Cluster expansion of a lattice gas on the triangular lattice: how to share the energy among clusters

The infinite triangular lattice consists of the integer points (x, y), with metric R² = x² + xy + y². Each site has an occupation n = 0 or 1, and H = Σ V nᵢnⱼ + Σ W nᵢnⱼnₖ − Σ μ nᵢ, counting each pair once, with couplings labelled by symmetry class. W₁ acts on every image of the equilateral triangle (0,0), (1,0), (0,1) (2 per site). W₂ acts on every image of the triangle (0,0), (1,0), (1,1) (6 per site).

class | R² | example | pairs per site
1 | 1 | (0,0) to (1,0) | 3

Bound the ground-state energy per site, E₀, for (V₁, W₁, W₂, μ) = (3, 1, 1, 2), (5, 2, −1, 25) and (4, 1, 1, 27).

Lower bounds given as decimals are rounded down. Gaps come from the printed bounds.

With spatial averages θ = ⟨n⟩, P = ⟨nᵢnⱼ⟩ and T = ⟨nᵢnⱼnₖ⟩, the energy per site is E = 3V₁P₁ + 2W₁T₁ + 6W₂T₂ − μθ. If a cluster's energy ε averages to E over its symmetry images, then E₀ ≥ min ε. Equal shares divide each coefficient by the number of such terms in the cluster. Optimized shares, from a linear program, move weight between terms that are congruent under the lattice's symmetries. Consistent marginals also allow differences of congruent products that are not in H, which average to zero too. Every bound is checked exactly on all states. The clusters need not be nested, and a site's letter also stands for its value.

sites | cluster | terms in θ, P₁, T₁, T₂ | states up to symmetry
7 | a (1,0), b (2,0), c (0,1), d (1,1), e (2,1), f (0,2), g (1,2) | 7, 12, 6, 12 | 26
8 | a (1,−1), b (0,0), c (1,0), d (2,0), e (−1,1), f (0,1), g (1,1), k (0,2) | 8, 13, 6, 12 | 84
10 | a (1,−1), b (2,−1), c (0,0), d (1,0), e (2,0), f (0,1), g (1,1), k (2,1), l (0,2), m (1,2) | 10, 19, 10, 22 | 312
13 | a (2,−1), b (0,0), c (1,0), d (2,0), e (3,0), f (0,1), g (1,1), k (2,1), l (−1,2), m (0,2), o (1,2), p (2,2), r (0,3) | 13, 24, 12, 30 | 828

The 7-site cluster can be checked by hand. The table below lists its states up to symmetry, with their sums of the terms in θ, P₁, T₁, T₂, and their energies.
For (3, 1, 1, 2), equal shares for (θ, P₁, T₁, T₂) are (−2/7, 3/4, 1/3, 1/2), which gives ε₁ ≥ −6/7. Adding (4/63)(a + b + c + e + f + g) − (8/21)d, which averages to 0, gives ε₁′ ≥ −2/3.
For (5, 2, −1, 25), equal shares are (−25/7, 5/4, 2/3, −1/2), which gives ε₂ ≥ −237/14. Adding (137/252)(ab + ac + be + cf + eg + fg) − (137/252)(ad + bd + cd + de + df + dg), which averages to 0, gives ε₂′ ≥ −41/3.
For (4, 1, 1, 27), equal shares are (−27/7, 1, 1/3, 1/2), which gives ε₃ ≥ −99/7. Adding (23/84)(a + b + c + e + f + g) − (23/14)d + (1/24)(ab + ac + be + cf + eg + fg) − (1/24)(ad + bd + cd + de + df + dg), which averages to 0, gives ε₃′ ≥ −49/4.

abcdefg | sums of its terms | 84ε₁ | 36ε₁′ | 84ε₂ | 126ε₂′ | 42ε₃ | 24ε₃′
0000000 | 0, 0, 0, 0 | 0 | 0 | 0 | 0 | 0 | 0
0000001 | 1, 0, 0, 0 | −24 | −8 | −300 | −450 | −162 | −86
0000011 | 2, 1, 0, 0 | 15 | 11 | −495 | −674 | −282 | −147
0000110 | 2, 0, 0, 0 | −48 | −16 | −600 | −900 | −324 | −172
0000111 | 3, 2, 0, 1 | 96 | 48 | −732 | −961 | −381 | −196
0001000 | 1, 0, 0, 0 | −24 | −24 | −300 | −450 | −162 | −132
0001001 | 2, 1, 0, 0 | 15 | −5 | −495 | −811 | −282 | −195
0001011 | 3, 3, 1, 0 | 145 | 53 | −529 | −862 | −346 | −225
0001110 | 3, 2, 0, 1 | 96 | 32 | −732 | −1235 | −381 | −246
0001111 | 4, 5, 2, 2 | 359 | 147 | −647 | −1039 | −368 | −231
0010100 | 2, 0, 0, 0 | −48 | −16 | −600 | −900 | −324 | −172
0010101 | 3, 1, 0, 0 | −9 | 3 | −795 | −1124 | −444 | −233
0010111 | 4, 3, 0, 2 | 177 | 85 | −969 | −1248 | −480 | −245
0011100 | 3, 2, 0, 0 | 54 | 14 | −690 | −1172 | −402 | −258
0011101 | 4, 4, 1, 1 | 226 | 90 | −766 | −1286 | −445 | −276
0011111 | 5, 7, 3, 4 | 573 | 241 | −765 | −1216 | −390 | −237
0110001 | 3, 0, 0, 0 | −72 | −24 | −900 | −1350 | −486 | −258
0110011 | 4, 2, 0, 1 | 72 | 40 | −1032 | −1411 | −543 | −282
0110110 | 4, 2, 0, 0 | 30 | 22 | −990 | −1348 | −564 | −294
0110111 | 5, 4, 0, 3 | 258 | 122 | −1206 | −1535 | −579 | −294
0111001 | 4, 3, 0, 3 | 219 | 87 | −1011 | −1722 | −459 | −285
0111011 | 5, 6, 2, 4 | 482 | 202 | −926 | −1526 | −446 | −270
0111110 | 5, 6, 2, 2 | 398 | 166 | −842 | −1400 | −488 | −294
0111111 | 6, 9, 4, 7 | 829 | 353 | −925 | −1456 | −391 | −231
1110111 | 6, 6, 0, 6 | 486 | 222 | −1422 | −1722 | −594 | −294
1111111 | 7, 12, 6, 12 | 1260 | 540 | −1008 | −1512 | −294 | −168

For (3, 1, 1, 2), take particles only where x − y ≡ 0 mod 3 (3-site √3×√3 cell). Its moments (θ, P₁, T₁, T₂) are (1/3, 0, 0, 0), so E₀ ≤ −2/3. The table gives a lowest state of each cluster under equal shares, and its lower bounds. Gaps, in brackets, are relative to the ordering energy (a uniformly random configuration’s energy minus this one’s), 9/4 + 2/3 = 35/12. Consistent marginals gain nothing over optimized shares on these clusters.

sites | lowest state | equal | optimized
7 | 0110001 | −6/7 (6.5%) | −2/3
8 | 10011001 | −1 (11%) | −2/3
10 | 0110000110 | −4/5 (4.6%) | −2/3
13 | 1100101010011 | −14/13 (14%) | −2/3

So E₀ = −2/3. On 7 sites equal shares pick 0110001, which, averaged over the cluster's symmetries, gives ⟨d⟩ = 0 but ⟨a⟩ = 1/2, although these are congruent.

For (5, 2, −1, 25), take vacancies only where x − y ≡ 0 mod 3 (3-site √3×√3 cell). Its moments are (2/3, 1/3, 0, 1/3), so E₀ ≤ −41/3. Gaps, in brackets, are relative to the ordering energy, −9 + 41/3 = 14/3. Consistent marginals gain nothing over optimized shares on these clusters.

sites | lowest state | equal | optimized
7 | 1110111 | −237/14 (70%) | −41/3
8 | 10111101 | −831/52 (50%) | −41/3
10 | 1110110111 | −15.321 (35%) | −41/3
13 | 1101111010111 | −16.006 (50%) | −41/3

So E₀ = −41/3. On 7 sites equal shares pick 1110111, which gives ⟨ad⟩ = 0 but ⟨ab⟩ = 1.

For (4, 1, 1, 27), take vacancies only at (0,0), with periods (2,0), (0,2) (4-site 2×2 cell). Its moments are (3/4, 1/2, 1/4, 1/4), so E₀ ≤ −49/4. Gaps, in brackets, are relative to the ordering energy, −19/2 + 49/4 = 11/4. Consistent marginals gain nothing over optimized shares on these clusters.

sites | lowest state | equal | optimized
7 | 1110111 | −99/7 (69%) | −49/4
8 | 11011011 | −861/52 (157%) | −49/4
10 | 1110110111 | −14.912 (97%) | −49/4
13 | 1101110010111 | −981/65 (103%) | −49/4

So E₀ = −49/4.

The linear programs for the two largest clusters took 0.2 s on 10 sites and 0.4 s on 13 sites.